One proton and two neutrons in the 0d5/2 shell with pairing and a quadrupole force: bounds on the lowest T = 1/2 level

One proton and two neutrons occupy one j = 5/2 orbit, a finite basis of 12 states, as in the simplest model of ¹⁹F on a ¹⁶O core. In MeV,
H = −5 n₀ − 0.66 n₁ − 0.1 n₂ + 0.41 n₃ + 0.5 n₄ − 0.36 n₅,
where n_J counts the pairs of angular momentum J = 0, …, 5 (isospin 1 for even J, 0 for odd). The pair energies are those of a quadrupole–quadrupole attraction, rounded, with a further 4 MeV of attraction for J = 0. Bound E, the lowest of the nine levels with isospin T = 1/2 and any total spin I.

After allowing for any numerical error, bounds are rounded outwards (lower ones down, upper ones up), and the certificate's collected terms down. Gaps and percentages come from the printed numbers.

⟨H⟩ depends only on the mean n_J ≥ 0, so minimizing it under any conditions that every state obeys bounds E from below. There are 3·2/2 = 3 pairs, so E ≥ 3·(−5) = −15. Written as a sum over pairs, T² fixes Y = n₀ + n₂ + n₄ at T(T + 1)/2 + 3·3·1/8 = 3/2. These sum rules give −8.49, at n₀ = 3/2 and n₁ = 3/2.

The square of the rank-k multipole operator (k = 1, …, 5) can't be negative. Recoupled into pairs, it is G_k = 3 + 2 Σ R_k(J) n_J ≥ 0, with R_k(J) = −6(−1)^J{5/2 5/2 J; 5/2 5/2 k} (a 6j symbol). The isovector one (k ≥ 1) is G′_k = 9 + 2 (Σ_(J even) − 3 Σ_(J odd)) R_k(J) n_J ≥ 0. The SO(5) quasi-spin Casimir gives n₀ = [(3 − v)(15 − v)/4 + t(t + 1) − 3/4]/6 at seniority v and reduced isospin t. State counting allows (v, t) = (1, 1/2) and (3, 1/2), with n₀ = 7/6 and 0, so n₀ ≤ 7/6.

Of these 11 inequalities the minimum violates four. Each step imposes the violated one that raises the bound most. Bounds come from the unrounded minima.
1. Imposing n₀ ≤ 7/6 gives E ≥ −6.86, at n₀ = 7/6, n₁ = 3/2 and n₂ = 1/3. In its place, G₃ (which was −0.94) would give −8.17, G₁ (which was −2.7) would give −8.25 and G′₅ (which was −0.43) would give −8.46.
2. G₁ = 3 − (70 n₀ + 62 n₁ + 46 n₂ + 22 n₃ − 10 n₄ − 50 n₅)/35 is −17/7 there. Imposing G₁ ≥ 0 gives E ≥ −6.63, at n₀ = 7/6, n₁ ≈ 0.741, n₂ = 1/3 and n₅ ≈ 0.759.
Now all 11 hold. For a certificate, subtract the conditions with rounded multipliers, collect terms, and give all 3 pairs the lowest coefficient:
H ≥ H − 4.84 (7/6 − n₀) − 0.0938 G₁ − 0.517 (Y − 3/2)
≥ −5.153 − 0.490 n₀ − 0.494 n₁ − 0.494 n₂ + 0.468 n₃ − 0.044 n₄ − 0.494 n₅
≥ −5.153 − 3·0.494 ≥ −6.64. The unrounded certificate, which isn't printed, proves the stronger −6.63.
Leaving out one group at a time, the linear program falls to −8.17 without seniority and to −6.86 without the odd-rank G_k, and can spare the G′_k or the even-rank G_k.

Trial states in this sector bound E from above. The one of seniority 1, with n_J ≈ 1.17, 0.21, 0.12, 0.50, 0.21, 0.79, gives E ≤ −5.95. The best T = 1/2 vector in 12 determinants (5 ms), with n_J ≈ 1.15, 0.28, 0.22, 0.33, 0.13, 0.88, gives E ≤ −6.06. The best vector's excess of 0.58 MeV over −6.64 comes from the certificate's terms (multiplier times value in the unrounded state), led by 0.962·0.334 for n₃ (55%), 0.0938·1.00 for G₁ (16%), 4.84·0.0190 for (7/6 − n₀) (16%) and 0.45·0.134 for n₄ (10%). The other 3% is rounding and smaller terms.

For O of the form a†a†a† (T1) or a†a†a (T2), the three-body terms of O†O + OO† ≥ 0 cancel, which leaves 25 matrix conditions on the n_J, of size ≤ 6. Step 2 violates one, namely T2 at rank 1/2 and isospin 1/2. With all 25, a minimum (uncertified) has n_J ≈ 1.17, 0.73, 0.33, 0.00, 0.00, 0.77.
conditions | E ≥ | gap | time
sum rules | −8.49 | 42% | <1 ms
linear program | −6.63 | 9.9% | <1 ms
+ T1 | −6.63 | 9.9% | 20 ms
+ T2 | −6.63 | 9.9% | 40 ms
Gaps to the upper bound are shares of the 5.74 MeV of binding below −0.32, the mean energy of all T = 1/2 states. So −6.63 ≤ E ≤ −6.06 MeV, with the lower bound from the unrounded certificate.

At fixed I, Σ J(J + 1) n_J is fixed too, and each spin gets its own two lower bounds and upper bound.
I | levels | linear program | + T1, T2 | E ≤
1/2 | 1 | −0.98 | −0.98 | 0.47
3/2 | 1 | −0.95 | −0.95 | −0.17
5/2 | 2 | −6.54 | −6.54 | −6.06
7/2 | 2 | −0.82 | −0.82 | −0.66
9/2 | 1 | −0.73 | −0.69 | −0.17
11/2 | 1 | −0.35 | −0.32 | 0.77
13/2 | 1 | 0.21 | 0.21 | 0.22
The lowest T = 1/2 level lies at or below −6.06. Run on all 7 possible spins, the linear program proves that it has I = 5/2, the least bound among the rest being −0.98 at I = 1/2. The least of all the spins' bounds, at I = 5/2, sharpens the result to E ≥ −6.54 MeV.